Choosing operators to bound an observable: one C–N π bond and one lone pair of cyanic acid with its C–N bond stretched to 1.95 Å

Cyanic acid (CHNO, SMILES OC#N), with its C–N bond stretched from 1.14 to 1.95 Å. It lies in the xy plane. We keep 4 electrons in 4 localized RHF/def2-SVP orbitals, and freeze the other 18. Filled in the mean field: 1 = pz(N), 2 = π(C–N). Empty: 3 = π*(C–N), 4 = outer pz(N). Outer orbitals lie beyond the valence shells.

Let a_p and b_p remove an up and a down electron from orbital p, and E_pq = a_p†a_q + b_p†b_q. Then H = Σ h_pq E_pq + ½ Σ (pq|rs) (E_pq E_rs − δ_qr E_ps) is defined by these rounded integrals, with h_pq = h_qp and (pq|rs) = (qp|rs) = (rs|pq). Any others are set to zero. That can drop small repulsion integrals, apart from their mean field, which we add to h. With that and the rounding, this H is only a model of the active space. Energies are in millihartree.
h11 = −1868, h22 = −1580, h33 = −1447, h44 = −749, h14 = 312, h23 = 344
(11|11) = 641, (11|22) = 427, (11|33) = 419, (11|44) = 554, (22|22) = 421, (22|33) = 433, (22|44) = 386, (33|33) = 467, (33|44) = 380, (44|44) = 510
(12|12) = 18, (13|13) = 16, (14|14) = 126, (23|23) = 176, (24|24) = 8, (34|34) = 7
(11|14) = −161, (11|23) = −161, (22|14) = −77, (22|23) = −37, (33|14) = −85, (33|23) = −4, (44|14) = −130, (44|23) = −130
(12|13) = −15, (12|24) = −3, (12|34) = 5, (13|24) = 4, (13|34) = −7, (14|23) = 68, (24|34) = −6

E₀ is the lowest energy of this finite-basis H for 4 electrons with total spin 0. ⟨H⟩ is linear in the moments γ_pq = ⟨E_pq⟩ and Γ(pq|rs) = ⟨E_pq E_rs⟩ − δ_qr γ_ps, the spin-free one- and two-electron reduced density matrices (RDMs). As H is real, we can take the state to be real, with γ_pq = γ_qp and Γ(pq|rs) = Γ(rs|pq) = Γ(qp|sr). Minimizing ⟨H⟩ over all values of the moments that meet a chosen set of necessary conditions is a semidefinite program, and gives a lower bound (the variational 2-RDM method, or bootstrap).

Our operators are the excitations E_pq, the triplet excitations M_pq = √6 b_p†a_q, the singlet pairs S_pq = b_q a_p + b_p a_q, the triplet pairs T_pq = √6 a_q a_p, the hole pairs S† and T†, and c_p = √2 a_p and c†. The square roots only clear fractions. Averaging a state over all directions of its spin leaves γ and Γ unchanged, so we always do so, for trial states too. Then γ and Γ determine the averages of our operators' products. Normal ordering gives
⟨E_pq†E_rs⟩ = δ_pr γ_qs + Γ(qp|rs)
⟨M_pq†M_rs⟩ = 3δ_pr γ_qs − Γ(qp|rs) − 2Γ(qs|rp)
⟨S_pq†S_rs⟩ = Γ(pr|qs) + Γ(ps|qr)
For holes, add 2δ_pq w_rs + 2δ_rs w_pq − δ_ps w_rq − δ_rq w_ps to each Γ(pq|rs), where w = δ − γ.

The N-representability conditions that we impose are:
- Sum rules, two for the number of electrons and one for the total spin: Σ γ_pp = 4, Σ_r Γ(pq|rr) = 3γ_pq and Σ_r Γ(pr|rq) = 0.
- Box bounds: 0 ≤ γ_pp ≤ 2, 0 ≤ Γ(pp|qq) ≤ 4, and any other γ is within ±1 and Γ within ±2.
- ⟨A†A⟩ ≥ 0 for each single operator A above.
- The square O†O has ⟨O†O⟩ ≥ 0 for every real combination O of the operators in a chosen basis, so that their moment matrix ⟨A†B⟩ is positive semidefinite. It has a block for each type of operator, and the constant 1 counts as type E. Complete blocks give the P (S, T), Q (S†, T†) and G (E, M) conditions.

This H is small enough to diagonalize, so we do that first. To make a trial state, we take the main kets of the exact lowest state, and optimize and round their amplitudes. This trial state, which we don't normalize, gives an upper bound. In its kets, pq creates the singlet pair a_p†b_q† + a_q†b_p†, and pp creates a_p†b_p†.
ψ = 100|11 22⟩ − 47|11 33⟩ − 6|22 44⟩ + 4|11 23⟩ + 3|33 44⟩ − 2|14 23⟩
Its energy is U ≈ −4257.487, and its correlation energy, counted from its first ket, is 95. The orbitals hold 1.99, 1.64, 0.36 and 0.01 electrons. By the gap we mean U minus the lower bound, and by a gain or loss a rise or fall of the lower bound. We also solve with complete blocks beforehand, and use that bound and E₀ to judge our progress and decide when to stop.

We want to bound X = Γ(23|23) in the lowest state with this number and spin. It is twice the amplitude for moving a pair between orbitals 2 and 3, and is −0.767 in ψ. That lowest state has ⟨H⟩ ≤ U, so we add that to the conditions, and find the least and the greatest X that they allow. We start from 16 operators, add 3 by a greedy search for the energy's bound, and drop 1 that adds little to it. That gives this basis:
Complete blocks: S
Block E: E14, E23, E32
Block T: all but T12

We first find the interval that complete blocks allow, so that we can stop if ours gets nearly as narrow. At each step we look for single operators or groups of up to three that would rule out the solution at either end, and shortlist them by cheap estimates that use ψ. We try each candidate by solving for both ends again, and keep the one that narrows the interval most per operator. Those that we show or work through are picked afterwards: the winner, the best for each end and for the energy, and a sample that favours the better ones. We give each with the lowest eigenvalue that its block would have at each end's solution, and with what it would gain for the energy's own lower bound. The ends are rounded outwards, and their rises and falls follow from the rounded ends. Choices are made before rounding, and ties or very near ties are broken arbitrarily. Gains, losses and computed bounds follow from the rounded gaps, so a very small gain or loss shows as zero. Moments, matrix entries, weights and other diagnostics are each rounded from unrounded values, so they can disagree in the last digits, or show as zero when small. Numbers are computed in floating point unless they are called proved. Proved bounds are also rounded outwards, and the proof rounds U up. By the minimizer we mean the optimal moments, taken near their analytic centre if they aren't unique.

Step 1. Now −1.03 ≤ X ≤ 0.79, and the gap is 142.4. We try 13 candidates, and show 6.
The solution with the greatest X has Γ(23|23) = 0.78 (−0.77 in ψ; coefficient 176 in ⟨H⟩, counting every term with this moment), Γ(22|23) = −0.65 (0.07 in ψ; coefficient −74 in ⟨H⟩), Γ(22|33) = 1.05 (0.00 in ψ), γ22 = 1.59, γ23 = −0.28, γ33 = 0.88, Γ(22|22) = 1.25 and Γ(23|32) = −0.38. For O = M23 − 0.9 M22 + 0.8 M32,
⟨O†O⟩ = [3γ33 − 2Γ(22|33) − Γ(23|32)] + 0.81[3γ22 − 3Γ(22|22)] + 0.64[3γ22 − 2Γ(22|33) − Γ(23|32)] − 1.8[3γ23 − 3Γ(22|23)] − 4.8Γ(23|23) + 4.32Γ(22|23) = 0.92 + 0.83 + 1.95 − 2.00 − 3.74 − 2.81 = −4.85, against 8.4 in ψ.
add | eigenvalue at the least X | at the greatest | rise of the least X | fall of the greatest | gain for the energy
E11 | −0.47 | −0.0038 | 0.04 | 0.00 | 18.6
E22 | −0.17 | −0.24 | 0.00 | 0.07 | 6.5
E33 | −0.022 | −0.0091 | 0.00 | 0.01 | 0.1
E44 | −0.045 | −0.0047 | 0.00 | 0.01 | 0.3
M22, M23, M32 | −0.81 | −2.0 | 0.05 | 0.29 | 20.4
S12†, S13† | −0.58 | −1.0 | 0.05 | 0.71 | 69.7
We keep S12† and S13†.

Step 2. Now −0.976 ≤ X ≤ 0.075, and the gap is 72.7. We try 15 candidates, and show 9.
The solution with the greatest X has Γ(14|23) = −0.38 (−0.07 in ψ; coefficient 136 in ⟨H⟩), Γ(23|32) = −0.184 (0.00 in ψ; coefficient 176 in ⟨H⟩), Γ(14|32) = −0.039 (0.03 in ψ; coefficient 136 in ⟨H⟩), γ11 = 1.73, γ33 = 0.289, γ44 = 0.08, Γ(14|14) = −0.25 and Γ(14|41) = 0.01. For O = E23 + 0.8 E14 + 0.3 E41,
⟨O†O⟩ = [γ33 + Γ(23|32)] + 0.64[γ44 + Γ(14|41)] + 0.09[γ11 + Γ(14|41)] + 1.6Γ(14|32) + 0.6Γ(14|23) + 0.48Γ(14|14) = 0.105 + 0.058 + 0.157 − 0.062 − 0.228 − 0.120 = −0.090, against 0.51 in ψ.
add | at the least | at the greatest | rise | fall | energy
1 | −0.0017 | −0.037 | 0.001 | 0.027 | 2.3
E11 | −0.0064 | −0.0023 | 0.002 | 0.002 | 6.2
E22 | −0.0072 | −0.087 | 0.001 | 0.055 | 2.9
E33 | −0.0014 | −0.029 | 0.001 | 0.012 | 8.3
E41 | −0.022 | −0.085 | 0.004 | 0.062 | 4.1
E44 | −0.0029 | −0.0043 | 0.001 | 0.007 | 0.0
M11, M14 | −0.24 | −0.19 | 0.009 | 0.015 | 0.0
S11†, S22† | −2.4 | −3.0 | 0.002 | 0.074 | 1.1
S34† | −0.00051 | −0.026 | 0.000 | 0.015 | 1.6
We keep E41, which moves an electron from pz(N) to outer pz(N).

Step 3. Now −0.972 ≤ X ≤ 0.013, and the gap is 68.6. We try 14 candidates, and show 8.
The solution with the greatest X has Γ(14|23) = −0.26 (−0.07 in ψ; coefficient 136 in ⟨H⟩) and Γ(14|33) = −0.14 (0.00 in ψ; coefficient −170 in ⟨H⟩). For A = E14, B = E32 and C = E33,
⟨A†A⟩ = γ44 + Γ(14|41) = 0.065
⟨A†B⟩ = Γ(14|23) = −0.260, ⟨B†B⟩ = γ22 + Γ(23|32) = 1.27
⟨A†C⟩ = Γ(14|33) = −0.14, ⟨B†C⟩ = γ23 + Γ(23|33) = −0.37, ⟨C†C⟩ = γ33 + Γ(33|33) = 1.04
So O = A + 0.3B + 0.2C has ⟨O†O⟩ = −0.036, against 0.15 in ψ.
add | at the least | at the greatest | rise | fall | energy
1 | −0.0028 | −0.050 | 0.001 | 0.033 | 2.3
E11 | −0.0088 | −0.0024 | 0.003 | 0.001 | 7.6
E22 | −0.020 | −0.088 | 0.002 | 0.050 | 2.9
E33 | −0.0063 | −0.092 | 0.001 | 0.035 | 12.6
M11, M14 | −0.22 | −0.062 | 0.007 | 0.008 | 0.1
S11†, S14† | −0.19 | −0.25 | 0.008 | 0.090 | 7.1
S11†, S22† | −2.1 | −1.7 | 0.001 | 0.042 | 0.5
T12 | −0.021 | −0.066 | 0.000 | 0.009 | 2.8
We keep E22, which counts the electrons in π(C–N).

Step 4. Now −0.970 ≤ X ≤ −0.037, and the gap is 65.7. We try 13 candidates, and show 5.
The solution with the greatest X has γ11 = 1.46 (1.99 in ψ), Γ(12|13) = 0.30 (0.00 in ψ; coefficient −30 in ⟨H⟩), Γ(12|21) = −1.14 (−1.63 in ψ; coefficient 18 in ⟨H⟩), γ33 = 0.68, Γ(11|22) = 2.76, Γ(11|33) = 0.69 and Γ(13|31) = 0.20. For O = M21 + 0.8 M13,
⟨O†O⟩ = [3γ11 − 2Γ(11|22) − Γ(12|21)] + 0.64[3γ33 − 2Γ(11|33) − Γ(13|31)] − 4.8Γ(12|13) = 0.00 + 0.29 − 1.44 = −1.15, against 1.1 in ψ.
add | at the least | at the greatest | rise | fall | energy
E11 | −0.032 | −0.31 | 0.004 | 0.081 | 24.4
E44 | −0.0058 | −0.0058 | 0.001 | 0.007 | 1.1
M12, M21 | −3.3 | −2.0 | 0.004 | 0.025 | 1.6
M13, M21 | 0.028 | −0.70 | 0.000 | 0.021 | 6.9
S11†, S14† | −0.20 | −0.21 | 0.020 | 0.066 | 7.1
We keep E11, which counts the electrons in pz(N).

Step 5. Now −0.966 ≤ X ≤ −0.118, and the gap is 41.3. We try 13 candidates, and show 7.
The solution with the greatest X has Γ(14|33) = −0.15 (0.00 in ψ; coefficient −170 in ⟨H⟩) and Γ(14|23) = −0.14 (−0.07 in ψ; coefficient 136 in ⟨H⟩). For A = E14, B = E32 and C = E33,
⟨A†A⟩ = γ44 + Γ(14|41) = 0.023
⟨A†B⟩ = Γ(14|23) = −0.14, ⟨B†B⟩ = γ22 + Γ(23|32) = 1.20
⟨A†C⟩ = Γ(14|33) = −0.15, ⟨B†C⟩ = γ23 + Γ(23|33) = −0.51, ⟨C†C⟩ = γ33 + Γ(33|33) = 1.23
So O = A + 0.2B + 0.2C has ⟨O†O⟩ = −0.037, against 0.077 in ψ.
add | at the least | at the greatest | rise | fall | energy
E33 | −0.13 | −0.10 | 0.029 | 0.082 | 18.1
M11, M14 | −0.24 | 0.010 | 0.013 | 0.000 | 0.0
M12, M21 | −3.6 | −2.0 | 0.005 | 0.043 | 1.1
M13, M21 | 0.024 | −0.93 | 0.000 | 0.072 | 1.7
S11†, S22†, S23† | −2.4 | −1.9 | 0.015 | 0.281 | 21.4
S11†, S23† | −0.059 | −0.81 | 0.000 | 0.104 | 5.8
T12 | −0.00073 | −0.030 | 0.000 | 0.011 | 0.1
We keep E33, which counts the electrons in π*(C–N).

Step 6. Now −0.937 ≤ X ≤ −0.200, and the gap is 23.19. We try 11 candidates, and show 7.
The solution with the greatest X has Γ(12|13) = 0.40 (0.00 in ψ; coefficient −30 in ⟨H⟩), γ11 = 1.60 (1.99 in ψ), γ33 = 0.57, Γ(11|22) = 3.00, Γ(11|33) = 0.59, Γ(12|21) = −1.27 and Γ(13|31) = 0.07. For O = M21 + 0.8 M13,
⟨O†O⟩ = [3γ11 − 2Γ(11|22) − Γ(12|21)] + 0.64[3γ33 − 2Γ(11|33) − Γ(13|31)] − 4.8Γ(12|13) = 0.07 + 0.29 − 1.92 = −1.56, against 1.1 in ψ.
add | at the least | at the greatest | rise | fall | energy
1 | −0.0021 | −0.0013 | 0.001 | 0.004 | 0.54
E12, E21 | −1.3 | −0.65 | 0.017 | 0.031 | 4.14
M12, M21 | −3.9 | −2.9 | 0.020 | 0.100 | 6.76
M13, M21 | 0.018 | −0.95 | 0.000 | 0.075 | 0.14
S11†, S22† | −2.6 | −2.1 | 0.020 | 0.113 | 7.45
S11†, S33† | −1.2 | −0.11 | 0.012 | 0.010 | 0.67
S34† | −0.00052 | −0.0013 | 0.000 | 0.001 | 0.00
We keep S11† and S22†.

Step 7. Now −0.917 ≤ X ≤ −0.313, and the gap is 15.74. We try 16 candidates, and show 7.
The solution with the greatest X has Γ(12|13) = 0.49 (0.00 in ψ; coefficient −30 in ⟨H⟩), Γ(11|11) = 1.21 (1.99 in ψ), γ11 = 1.60, γ22 = 1.77, γ33 = 0.62, Γ(22|33) = 0.78 and Γ(23|32) = −0.39. For O = S11† − S23†,
⟨O†O⟩ = [4 − 4γ11 + 2Γ(11|11)] + [2 − γ22 − γ33 + Γ(22|33) + Γ(23|32)] − 4Γ(12|13) = 0.02 + 0.00 − 1.96 = −1.94, against 0.02 in ψ.
add | at the least | at the greatest | rise | fall | energy
E13, E21, E31 | −0.044 | −0.27 | 0.008 | 0.126 | 5.75
E44 | −0.0056 | −0.0031 | 0.003 | 0.005 | 0.48
M12, M31 | −0.062 | −0.046 | 0.002 | 0.001 | 1.42
M13, M21, M31 | −0.17 | −1.5 | 0.014 | 0.224 | 8.01
S23† | −0.46 | −1.0 | 0.031 | 0.267 | 9.77
S33† | −0.29 | −0.71 | 0.024 | 0.200 | 7.90
S34† | −0.00054 | −0.0014 | 0.000 | 0.000 | 0.01
We keep S23†, which puts a singlet pair into π(C–N) and π*(C–N).

Step 8. Now −0.886 ≤ X ≤ −0.580, and the gap is 5.97. We try 14 candidates, and show 5.
The solution with the greatest X has Γ(13|13) = −0.26 (0.00 in ψ; coefficient 16 in ⟨H⟩), γ22 = 1.78 (1.64 in ψ), Γ(11|11) = 1.92 (1.99 in ψ), γ11 = 1.956, γ33 = 0.25, Γ(12|12) = −0.03, Γ(22|22) = 1.76, Γ(23|23) = −0.58 and Γ(33|33) = 0.24. For O = S11† + 0.8 S22† + 0.4 S33†,
⟨O†O⟩ = [4 − 4γ11 + 2Γ(11|11)] + 0.64[4 − 4γ22 + 2Γ(22|22)] + 0.16[4 − 4γ33 + 2Γ(33|33)] + 3.2Γ(12|12) + 1.6Γ(13|13) + 1.28Γ(23|23) = 0.02 + 0.26 + 0.56 − 0.10 − 0.42 − 0.74 = −0.42, against 0.017 in ψ.
add | at the least | at the greatest | rise | fall | energy
1 | −0.0025 | −0.0018 | 0.005 | 0.007 | 0.65
E13, E34 | −0.049 | 0 | 0.002 | 0.000 | 0.06
M14, M23, M41 | −0.022 | −0.023 | 0.011 | 0.016 | 1.05
S33† | −0.18 | −0.24 | 0.017 | 0.035 | 1.88
S34† | −0.00067 | −0.00079 | 0.000 | 0.000 | 0.02
We keep S33†, which puts a singlet pair into π*(C–N).

Step 9. Now −0.869 ≤ X ≤ −0.615, and the gap is 4.09. We try 13 candidates, and show 6.
The solution with the greatest X has Γ(11|11) = 1.969 (1.990 in ψ) and Γ(14|14) = −0.16 (−0.12 in ψ; coefficient 126 in ⟨H⟩). For A = S11† and B = S44†,
⟨A†A⟩ = 4 − 4γ11 + 2Γ(11|11) = 0.011
⟨A†B⟩ = 2Γ(14|14) = −0.316, ⟨B†B⟩ = 4 − 4γ44 + 2Γ(44|44) = 3.97
So O = A + 0.1B has ⟨O†O⟩ = −0.013, against 0.0062 in ψ.
add | at the least | at the greatest | rise | fall | energy
M11, M44 | −0.011 | −0.0076 | 0.009 | 0.003 | 0.60
M14, M23, M32 | −0.076 | −0.061 | 0.004 | 0.007 | 0.38
M14, M23, M41 | −0.021 | −0.026 | 0.019 | 0.029 | 1.40
S24† | −0.00010 | −0.000024 | 0.000 | 0.000 | 0.01
S44† | −0.021 | −0.024 | 0.011 | 0.024 | 1.14
T12 | 0 | −0.0029 | 0.000 | 0.000 | 0.00
We keep S44†, which puts a singlet pair into outer pz(N).

Step 10. Now −0.858 ≤ X ≤ −0.639, and the gap is 2.952. We try 14 candidates, and show 6.
The solution with the greatest X has Γ(12|34) = −0.06 (−0.02 in ψ; coefficient 10 in ⟨H⟩) and Γ(11|44) = 0.006 (0.001 in ψ). For A = M14, B = M23 and C = M41,
⟨A†A⟩ = 3γ44 − 2Γ(11|44) − Γ(14|41) = 0.020
⟨A†B⟩ = −2Γ(12|34) − Γ(14|32) = 0.07, ⟨B†B⟩ = 3γ33 − 2Γ(22|33) − Γ(23|32) = 0.72
⟨A†C⟩ = −3Γ(14|14) = 0.43, ⟨B†C⟩ = −2Γ(13|24) − Γ(14|23) = 0.04, ⟨C†C⟩ = 3γ11 − 2Γ(11|44) − Γ(14|41) = 5.88
So O = A − 0.1B − 0.07C has ⟨O†O⟩ = −0.018, against 0.011 in ψ.
add | at the least | at the greatest | rise | fall | energy
M12, M24 | −0.20 | 0.022 | 0.002 | 0.000 | 0.028
M14, M23, M41 | −0.015 | −0.017 | 0.012 | 0.014 | 0.560
M22, M33 | −0.011 | 0.014 | 0.005 | 0.000 | 0.007
S14† | −0.084 | −0.011 | 0.003 | 0.003 | 0.133
S34† | −0.0027 | −0.0027 | 0.002 | 0.004 | 0.204
T12 | 0 | −0.0014 | 0.000 | 0.000 | 0.000
We keep M14, M23 and M41.

Step 11. Now −0.846 ≤ X ≤ −0.653, and the gap is 2.392. We try 16 candidates, and show 5.
The solution with the greatest X has Γ(11|33) = 0.50 (0.72 in ψ) and γ22 = 1.75 (1.64 in ψ). For A = S12†, B = S13† and C = S34†,
⟨A†A⟩ = 2 − γ11 − γ22 + Γ(11|22) + Γ(12|21) = 0.010
⟨A†B⟩ = −γ23 + Γ(11|23) + Γ(12|31) = 0.0071, ⟨B†B⟩ = 2 − γ11 − γ33 + Γ(11|33) + Γ(13|31) = 0.005
⟨A†C⟩ = Γ(13|24) + Γ(14|23) = −0.138, ⟨B†C⟩ = −γ14 + Γ(13|34) + Γ(14|33) = 0.018, ⟨C†C⟩ = 2 − γ33 − γ44 + Γ(33|44) + Γ(34|43) = 1.74
So O = A − 0.7B + 0.1C has ⟨O†O⟩ = −0.010, against 0.015 in ψ.
add | at the least | at the greatest | rise | fall | energy
1 | −0.00045 | −0.0012 | 0.002 | 0.005 | 0.202
E12, E24, E42 | −0.050 | −0.0053 | 0.002 | 0.000 | 0.055
E24, E42 | −0.00040 | −0.00049 | 0.000 | 0.000 | 0.000
S14† | −0.062 | −0.0092 | 0.002 | 0.001 | 0.104
S34† | −0.0031 | −0.0071 | 0.002 | 0.006 | 0.238
We keep S34†, which puts a singlet pair into π*(C–N) and outer pz(N).

Step 12. Now −0.844 ≤ X ≤ −0.659, and the gap is 2.154. We try 16 candidates, and show 7.
The solution with the least X has Γ(24|42) = −0.011 (−0.007 in ψ; coefficient 8 in ⟨H⟩). For A = E24 and B = E42,
⟨A†A⟩ = γ44 + Γ(24|42) = 0
⟨A†B⟩ = Γ(24|24) = −0.033, ⟨B†B⟩ = γ22 + Γ(24|42) = 1.52
So O = A + 0.02B has ⟨O†O⟩ = −0.00071, against 0.0028 in ψ.
add | at the least | at the greatest | rise | fall | energy
E44 | −0.0010 | −0.0043 | 0.002 | 0.006 | 0.132
1 | −0.00050 | −0.0018 | 0.002 | 0.006 | 0.132
E24, E42 | −0.00070 | −0.00063 | 0.000 | 0.000 | 0.000
M22, M32, M33 | −0.088 | −0.055 | 0.006 | 0.005 | 0.258
M32 | −0.033 | −0.020 | 0.001 | 0.001 | 0.025
M44 | −0.0014 | −0.000006 | 0.000 | 0.000 | 0.029
S14† | −0.063 | −0.012 | 0.003 | 0.003 | 0.101
We keep E44, which counts the electrons in outer pz(N).

Step 13. Now −0.842 ≤ X ≤ −0.665, and the gap is 2.022. We try 16 candidates, and show 8.
The solution with the greatest X has Γ(22|22) = 1.74 (1.63 in ψ) and γ33 = 0.26 (0.36 in ψ). For A = M14, B = M22, C = M33 and D = M32,
⟨A†A⟩ = 3γ44 − 2Γ(11|44) − Γ(14|41) = 0.027
⟨A†B⟩ = −2Γ(12|24) − Γ(14|22) = 0.038, ⟨B†B⟩ = 3γ22 − 3Γ(22|22) = 0.01
⟨A†C⟩ = −2Γ(13|34) − Γ(14|33) = −0.037, ⟨B†C⟩ = −Γ(22|33) − 2Γ(23|32) = −0.011, ⟨C†C⟩ = 3γ33 − 3Γ(33|33) = 0.01
⟨A†D⟩ = −2Γ(13|24) − Γ(14|23) = 0.13, ⟨B†D⟩ = −3Γ(22|23) = −0.19, ⟨C†D⟩ = 3γ23 − 3Γ(23|33) = 0.20, ⟨D†D⟩ = 3γ22 − 2Γ(22|33) − Γ(23|32) = 5.20
So O = A − 0.8B + 0.8C − 0.1D has ⟨O†O⟩ = −0.10, against 0.038 in ψ.
add | at the least | at the greatest | rise | fall | energy
E12, E21, E34 | −0.00088 | −0.0019 | 0.000 | 0.000 | 0.001
E12, E24 | −0.045 | 0 | 0.001 | 0.000 | 0.017
E12, E43 | −0.0022 | 0 | 0.000 | 0.000 | 0.003
M22 | −0.052 | −0.037 | 0.001 | 0.002 | 0.085
M22, M32, M33 | −0.086 | −0.056 | 0.006 | 0.005 | 0.265
M44 | −0.00011 | −0.00023 | 0.000 | 0.000 | 0.000
S14† | −0.058 | −0.0064 | 0.001 | 0.000 | 0.030
T12 | −0.000001 | −0.00012 | 0.000 | 0.000 | 0.000
We keep M22, M32 and M33.

We have added 19 operators. We stop here to keep the program small. A greedy search for the energy's bound, in which we allow larger groups, would have added the constant, E11, E22, E33, E41, M14, M22, M23, M32, M33, M41, S11†, S12†, S13†, S22†, S23†, S33†, S34† and S44† instead.
basis | least X | greatest X | energy's gap
chosen for X | −0.836 | −0.670 | 1.757
chosen for the energy | −0.836 | −0.670 | 1.757
complete | −0.831 | −0.678 | 1.503

For a proof, we bound H + fX from below with our basis, where 1/|f| is about the multiplier of the energy condition at each end. The certificates, rounded to rational numbers and verified in exact arithmetic, prove that in every state with this number and spin:
⟨H⟩ + 51X ≥ −4300.12, so ⟨H⟩ ≤ −4257.48 gives X ≥ −0.837.
⟨H⟩ − 37X ≥ −4232.68, so ⟨H⟩ ≤ −4257.48 gives X ≤ −0.670.
So we have proved −0.837 ≤ X ≤ −0.670 in the lowest state of this H with this number and spin. The exact state from our earlier diagonalization has X ≈ −0.762.